Weighted clusters for the mixed-spin (1, 1/2) Heisenberg model on a bond-depleted kagome lattice, J = (0.2, 1, 0.8, 0.2)

Spins 1 (A and C sites) and 1/2 (B and D sites) sit on an infinite kagome lattice with 2/9 of its bonds removed. Its 2D cell has nine sites (A1, A2, B, C1 to C4, D1, D2), and D2(−1,0) is D2 shifted by (−1,0) cells. Each cell's 14 bonds form four symmetry classes:
class 1, J₁ = 0.2: A1–D1, A1–D2, A2–D1, A2–D2(−1,0) (making chains)
class 2, J₂ = 1: B–C1, B–C2, B–C3, B–C4 (making four-arm stars)
class 3, J₃ = 0.8: A1–C1, A1–C4(1,−1), A2–C2(0,−1), A2–C3 (making three-site paths)
class 4, J₄ = 0.2: C1–C2, C3–C4 (making dimers)
H = Σ J Sᵢ·Sⱼ counts each bond once, with ħ = 1. Bound the ground-state energy per site, e.

Bounds are rounded outwards (lower ones down, upper ones up). Unless stated otherwise, gaps and percentages come from the printed numbers.

Let c₁, c₂, c₃, c₄ be the means of ⟨S·S⟩ over each class. Then e = (4/45)c₁ + (4/9)c₂ + (16/45)c₃ + (2/45)c₄. Adding angular momenta shows 2c₃ ≥ −3 on a two-arm star (A1, C1, C4(1,−1)), c₁ + 2c₃ ≥ −7/2 on a three-arm star (A1, D1, C1, C4(1,−1)), 4c₂ ≥ −5/2 on a four-arm star (B, C1, C2, C3, C4) and 2c₂ + c₄ ≥ −2 on a triangle (B, C1, C2). Multiplying by 4/45, 4/45, 4/45 and 2/45 and summing gives e ≥ −0.8889.

Any state bounds e from above. These repeat a unit along the given cell vectors, perhaps with commuting or disjoint gates on top, so that interval arithmetic can evaluate them on the infinite lattice.
optimized unit | repeated by | e ≤
nine unentangled spins | (1,0) (0,1) | −0.5777
nine spins with 14 commuting gates exp(−iθSᶻSᶻ), one a bond, in local axes | (1,0) (0,1) | −0.7386
one 10-site, one 9-site and one 8-site cluster | (1,2) (1,−1) | −0.7441
one 10-site, one 9-site and one 8-site cluster joined by eight 3-site gates | (1,2) (1,−1) | −0.7717

For Anderson's cluster bound, spread one cell's total couplings, 0.8 for c₁, 4 for c₂, 3.2 for c₃ and 0.4 for c₄, over the matching terms in a cluster, to make an operator W. Averaged over its symmetry copies, ⟨W⟩ = 9e in the ground state, so e ≥ λ/9 for its lowest eigenvalue λ. The weights can be tuned, and other terms added with weights that cancel over equivalent places, since neither changes that average. These are five of 38 clusters tried with tuned weights, each the best trade-off of bound and simplicity in its size range, except IV, picked as a weaker contrast:
I, C1 with its three neighbours and two further sites: C1, C2, B, A1, D2, C4(1,−1)
II, C1 with its three neighbours and three further sites: C1, C2, B, A1, D2, C3, C4(1,−1)
III, C1 with its three neighbours and five further sites: C1, C2, B, A1, C3, C4, D2, D1, C4(1,−1)
IV, a class-4 bond with two of its three neighbours and six further sites: C1, C2, A1, A2(0,1), D2, D1(0,1), C3(0,1), C4(1,−1), B(0,1), B(1,−1)
V, a class-3 bond with its five neighbours and four further sites: A1, C1, B, C2, D2, D1, C4(1,−1), C3, C4, B(1,−1), C3(1,−1)

The table has certified lower bounds on e, with the number of free weights in brackets. The gap is from a row's best bound to the best trial state's energy, relative to that energy's magnitude, 0.7717.
cluster | sites | bonds by class | equal weights | tuned weights | added pair terms | added four-site terms | gap | seconds
I | 6 | 1+2+2+1 | −0.8453 | −0.8430 (2) | −0.8429 (3) | none free | 9.2% | 0.1
II | 7 | 1+3+2+1 | −0.8198 | −0.8127 (3) | −0.8126 (4) | none free | 5.3% | 0.1
III | 9 | 2+4+2+2 | −0.7901 | −0.7873 (6) | −0.7819 (16) | −0.7817 (45) | 1.3% | 4
IV | 10 | 2+2+4+1 | −1.0315 | −1.0303 (1) | −1.0284 (2) | none free | 33% | 1
V | 11 | 2+6+2+3 | −0.8032 | −0.7868 (9) | −0.7813 (31) | not run | 1.2% | 65
On V, tuned weights close 52% of the gap from −0.8032 and added pair terms 17%. The 9 sites of III beat the 10 of IV by 0.2467.

Number the sites of III from 1 to 9. Each row's terms share its weight evenly.
for | terms | equal weight | mean in a ground state of that W | tuned weight
c₁ | 4–7 | 0.4 | −0.411 | 0.4
c₁ | 4–8 | 0.4 | −0.411 | 0.4
c₂ | 1–3 | 1 | −0.522 | 1.26
c₂ | 2–3 | 1 | −0.633 | 0.86
c₂ | 3–5 | 1 | −0.636 | 0.94
c₂ | 3–6 | 1 | −0.636 | 0.94
c₃ | 1–4 | 1.6 | −1.448 | 1.7
c₃ | 4–9 | 1.6 | −1.500 | 1.5
c₄ | 1–2 | 0.2 | 0.815 | 0.17
c₄ | 5–6 | 0.2 | 1.000 | 0.23
Equal weights let c₂ be −0.636 on 3–6 but −0.522 on the equivalent 1–3. Tuning gives these two terms the weights 0.94 and 1.3, and both means become −0.594 in a mixture of the tuned W's lowest states. For total Sᶻ = 5/2, 7/2, 9/2, 11/2, 13/2, W's lowest levels are −7.0855, −7.0855, −7.0855, −3.7441, 0.5493, and no other sector goes below the least of them. With these rounded weights, interval Cholesky factorization proves W ≥ −7.0856, so e ≥ −0.7873.

That optimum still tells apart operators that the lattice makes equivalent. Added terms equalize the sets (a), (b) and (c) in turn, each the best of up to four tried, using three of the ten further free weights.
set | added terms | mean just before its turn | weight
(a) | S·S on 1–6 | 0.786 | −0.109
(a) | S·S on 2–5 | 0.951 | 0.109
(b) | S·S on 1–5 | 0.776 | −0.109
(b) | S·S on 2–6 | 0.999 | 0.109
(c) | (S·S)² on 1–2 | 1.032 | 0.074
(c) | (S·S)² on 5–6 | 1.000 | −0.074
The ten earlier weights are now 0.4, 0.4, 1.194, 0.948, 0.929, 0.929, 1.734, 1.466, 0.179, 0.221. With this rounding, W ≥ −7.0530, so e ≥ −0.7837, a gain of 0.0036. With unrounded weights, the three steps bring 31.6%, 61.7% and 6.7% of the gain. The table's −0.7819 comes from a separate certificate, with all 16 free weights tuned to seven decimals.

The best lower bound is the table's entry for V with added pair terms, whose certificate isn't printed. So −0.7813 ≤ e ≤ −0.7717, which is 0.1940 to 0.2036 below the unentangled state's −0.5777. Diagonalizing 9 sites with periods (1,0) (0,1) gives an uncertified −0.7892, which the lower bound rules out for the infinite lattice.
uncertified mean | optimum of cluster V | best trial state | difference × coefficient in e
c₁ | −0.4237 | −0.4242 | −0.00004
c₂ | −0.5750 | −0.5596 | 0.0068
c₃ | −1.4625 | −1.4520 | 0.0037
c₄ | 0.7202 | 0.6949 | −0.0011
The last column adds up to 0.0094, which differs from cluster V's gap of 0.0096 owing to rounding.

Retuning cluster III, without added terms, at other values of J₄ gives these bounds, beside its uncertified means:
J₄ | e ≥ | c₁ | c₂ | c₃ | c₄
−0.4 | −0.9032 | −0.45 | −0.61 | −1.44 | 0.91
−0.2 | −0.8631 | −0.45 | −0.60 | −1.45 | 0.89
0 | −0.8243 | −0.43 | −0.60 | −1.46 | 0.86
0.4 | −0.7907 | −0.41 | −0.38 | −1.46 | −0.74
0.6 | −0.8322 | −0.43 | −0.30 | −1.44 | −1.09
1 | −0.9400 | −0.47 | −0.24 | −1.41 | −1.32
Used as a trial state at another J₄, the original ground state has energy e + ((2/9)c₄)(J₄ − 0.2), which can't be below that row's bound. Since e ≤ −0.7717, J₄ = 0.4 gives c₄ ≥ (−0.7907 + 0.7717)/(2/45) ≥ −0.428 and J₄ = −0.4 gives c₄ ≤ (−0.9032 + 0.7717)/(−2/15) ≤ 0.987.